Keeping one direction of a positive remainder for a three-term power-law potential in three dimensions

(a) A particle in three dimensions has H = −∇² + V with V = r² − 2/r + 6/r² (ħ²/2m = 1). E₀ is its lowest energy. Compare V with a solvable potential, then improve that bound by the Cauchy–Schwarz inequality.
(b) A particle in three dimensions has H = −∇² + V with V = r² − 2/r + 10/r² (ħ²/2m = 1). E₀ is its lowest energy with angular momentum ℓ = 1. The rest is as in (a).
(c) A particle in three dimensions has H = −∇² + V with V = r² − 2/r + 14/r² (ħ²/2m = 1). E₀ is its lowest energy with angular momentum ℓ = 2. The rest is as in (a).

Bounds are rounded outwards (lower ones down, upper ones up). Percentages come from the rounded numbers as printed.

(a) The ground state has no node, so work among radial states. Here ∇²ψ = ψ″ + 2ψ′/r, with weight r².

With the Kratzer potential V₀ = 6/r² − 12/r, H₀ has levels eₙ = −36/(n + 3)². It has φ = r² e^(−2r) at energy e₀ = −4 and a gap Δ = 7/4 above it. The remainder P = V − V₀ − 60/7 is nonnegative,
  r(V − V₀ − 60/7) = r³ − 60r/7 + 10 = r(r − 2)² + 4(r − 11/7)² + 6/49 ≥ 0
and dropping it gives E₀ ≥ −4 + 60/7 = 32/7.

Keep instead P ≥ |Pφ⟩⟨Pφ|/⟨P⟩ and H₀ ≥ e₀ + Δ(1 − |φ⟩⟨φ|). Their sum exceeds e₀ by at least the lower eigenvalue δ of a 2 × 2 matrix on the span of φ and Pφ, with trace Δ + ⟨P²⟩/⟨P⟩ and determinant Δ⟨P⟩. Averaging over the normalized φ², ⟨rⁿ⁺¹⟩/⟨rⁿ⟩ = (n + 7)/4, so ⟨1/r²⟩ = 8/15, ⟨1/r⟩ = 2/3, ⟨r⟩ = 7/4, ⟨r²⟩ = 7/2 and ⟨r⁴⟩ = 315/16. Then
  ⟨P⟩ = ⟨r² − 60/7 + 10/r⟩ = 7/2 − 60/7 + 20/3 = 67/42
  ⟨P²⟩ = ⟨r⁴ − 120r²/7 + 20r + 3600/49 − 1200/(7r) + 100/r²⟩ = 315/16 − 60 + 35 + 3600/49 − 800/7 + 160/3 = 16945/2352
  trace = 7/4 + (16945/2352)/(67/42) = 23511/3752 and determinant = 67/24
so E₀ ≥ 32/7 + δ = 32/7 + 23511/7504 − √((23511/7504)² − 67/24) > 5.054. From above, φ itself gives E₀ ≤ 32/7 + 67/42 = 37/6 < 6.167.

The state ψ = r² e^(−a²r²/2) has ⟨rⁿ⁺²⟩/⟨rⁿ⟩ = (n + 7)/(2a²) and ⟨r⟩ = 16/(5√π·a), and kinetic energy 11a²/10. So ⟨H⟩ = 11a²/10 + 7/(2a²) − 32a/(15√π) + 12a²/5, which has a minimum near a = 1.05, and a = 1 gives E₀ ≤ 11/10 + 7/2 − 32/(15√π) + 12/5 = 7 − 32/(15√π) < 5.797.

So 5.054 ≤ E₀ ≤ 5.797, a gap of 34% of the zero-point energy (2.19). Numerically (uncertified) E₀ ≈ 5.7645. On the same scale the lower bounds 4.571 and 5.054 miss it by 54% and 32%, and the upper bounds 6.167 and 5.797 by 18% and 1.5%. The projection recovers 40% of what dropping P lost.

(b) Writing ψ = rYf(r), with Y a spherical harmonic, makes f a radial function in 5 dimensions, with ∇²f = f″ + 4f′/r and weight r⁴.

With the Kratzer potential V₀ = 10/r² − 16/r, H₀ has levels eₙ = −64/(n + 4)². It has φ = r² e^(−2r) at energy e₀ = −4 and a gap Δ = 36/25 above it. The remainder P = V − V₀ − 32/3 is nonnegative,
  r(V − V₀ − 32/3) = r³ − 32r/3 + 14 = r(r − 2)² + 4(r − 11/6)² + 5/9 ≥ 0
and dropping it gives E₀ ≥ −4 + 32/3 = 20/3.

Averaging over the normalized φ², ⟨rⁿ⁺¹⟩/⟨rⁿ⟩ = (n + 9)/4, so ⟨1/r²⟩ = 2/7, ⟨1/r⟩ = 1/2, ⟨r⟩ = 9/4, ⟨r²⟩ = 45/8 and ⟨r⁴⟩ = 1485/32. Then
  ⟨P⟩ = ⟨r² − 32/3 + 14/r⟩ = 45/8 − 32/3 + 7 = 47/24
  ⟨P²⟩ = ⟨r⁴ − 64r²/3 + 28r + 1024/9 − 896/(3r) + 196/r²⟩ = 1485/32 − 120 + 63 + 1024/9 − 448/3 + 56 = 2837/288
  trace = 36/25 + (2837/288)/(47/24) = 91229/14100 and determinant = 141/50
so E₀ ≥ 20/3 + δ = 20/3 + 91229/28200 − √((91229/28200)² − 141/50) > 7.13. From above, φ itself gives E₀ ≤ 20/3 + 47/24 = 69/8 < 8.63.

The state f = r² e^(−a²r²/2) has ⟨rⁿ⁺²⟩/⟨rⁿ⟩ = (n + 9)/(2a²) and ⟨r⟩ = 128/(35√π·a), and kinetic energy 23a²/14. So ⟨H⟩ = 23a²/14 + 9/(2a²) − 64a/(35√π) + 20a²/7, which has a minimum near a = 1.03, and a = 1 gives E₀ ≤ 23/14 + 9/2 − 64/(35√π) + 20/7 = 9 − 64/(35√π) < 7.97.

So 7.13 ≤ E₀ ≤ 7.97, a gap of 30% of the height above the bottom of the well (2.78). Numerically (uncertified) E₀ ≈ 7.951. On the same scale the lower bounds 6.66 and 7.13 miss it by 46% and 30%, and the upper bounds 8.63 and 7.97 by 24% and 0.68%. The projection recovers 36% of what dropping P lost. Temple's inequality can't use this φ and this gap, because ⟨P⟩ ≥ Δ.

(c) Writing ψ = r²Yf(r), with Y a spherical harmonic, makes f a radial function in 7 dimensions, with ∇²f = f″ + 6f′/r and weight r⁶.

With the Kratzer potential V₀ = 14/r² − 20/r, H₀ has levels eₙ = −100/(n + 5)². It has φ = r² e^(−2r) at energy e₀ = −4 and a gap Δ = 11/9 above it. The remainder P = V − V₀ − 64/5 is nonnegative,
  r(V − V₀ − 64/5) = r³ − 64r/5 + 18 = r(r − 2)² + 4(r − 21/10)² + 9/25 ≥ 0
and dropping it gives E₀ ≥ −4 + 64/5 = 44/5.

Averaging over the normalized φ², ⟨rⁿ⁺¹⟩/⟨rⁿ⟩ = (n + 11)/4, so ⟨1/r²⟩ = 8/45, ⟨1/r⟩ = 2/5, ⟨r⟩ = 11/4, ⟨r²⟩ = 33/4 and ⟨r⁴⟩ = 3003/32. Then
  ⟨P⟩ = ⟨r² − 64/5 + 18/r⟩ = 33/4 − 64/5 + 36/5 = 53/20
  ⟨P²⟩ = ⟨r⁴ − 128r²/5 + 36r + 4096/25 − 2304/(5r) + 324/r²⟩ = 3003/32 − 1056/5 + 99 + 4096/25 − 4608/25 + 288/5 = 15011/800
  trace = 11/9 + (15011/800)/(53/20) = 158419/19080 and determinant = 583/180
so E₀ ≥ 44/5 + δ = 44/5 + 158419/38160 − √((158419/38160)² − 583/180) > 9.210. From above, φ itself gives E₀ ≤ 44/5 + 53/20 = 229/20 = 11.45.

The state f = r² e^(−a²r²/2) has ⟨rⁿ⁺²⟩/⟨rⁿ⟩ = (n + 11)/(2a²) and ⟨r⟩ = 256/(63√π·a), and kinetic energy 43a²/18. So ⟨H⟩ = 43a²/18 + 11/(2a²) − 512a/(315√π) + 28a²/9, which has a minimum near a = 1.02, and a = 1 gives E₀ ≤ 43/18 + 11/2 − 512/(315√π) + 28/9 = 11 − 512/(315√π) < 10.083.

So 9.210 ≤ E₀ ≤ 10.083, a gap of 24% of the height above the bottom of the well (3.64). Numerically (uncertified) E₀ ≈ 10.0721. On the same scale the lower bounds 8.800 and 9.210 miss it by 35% and 24%, and the upper bounds 11.450 and 10.083 by 38% and 0.30%. The projection recovers 32% of what dropping P lost. Temple's inequality can't use this φ and this gap, because ⟨P⟩ ≥ Δ.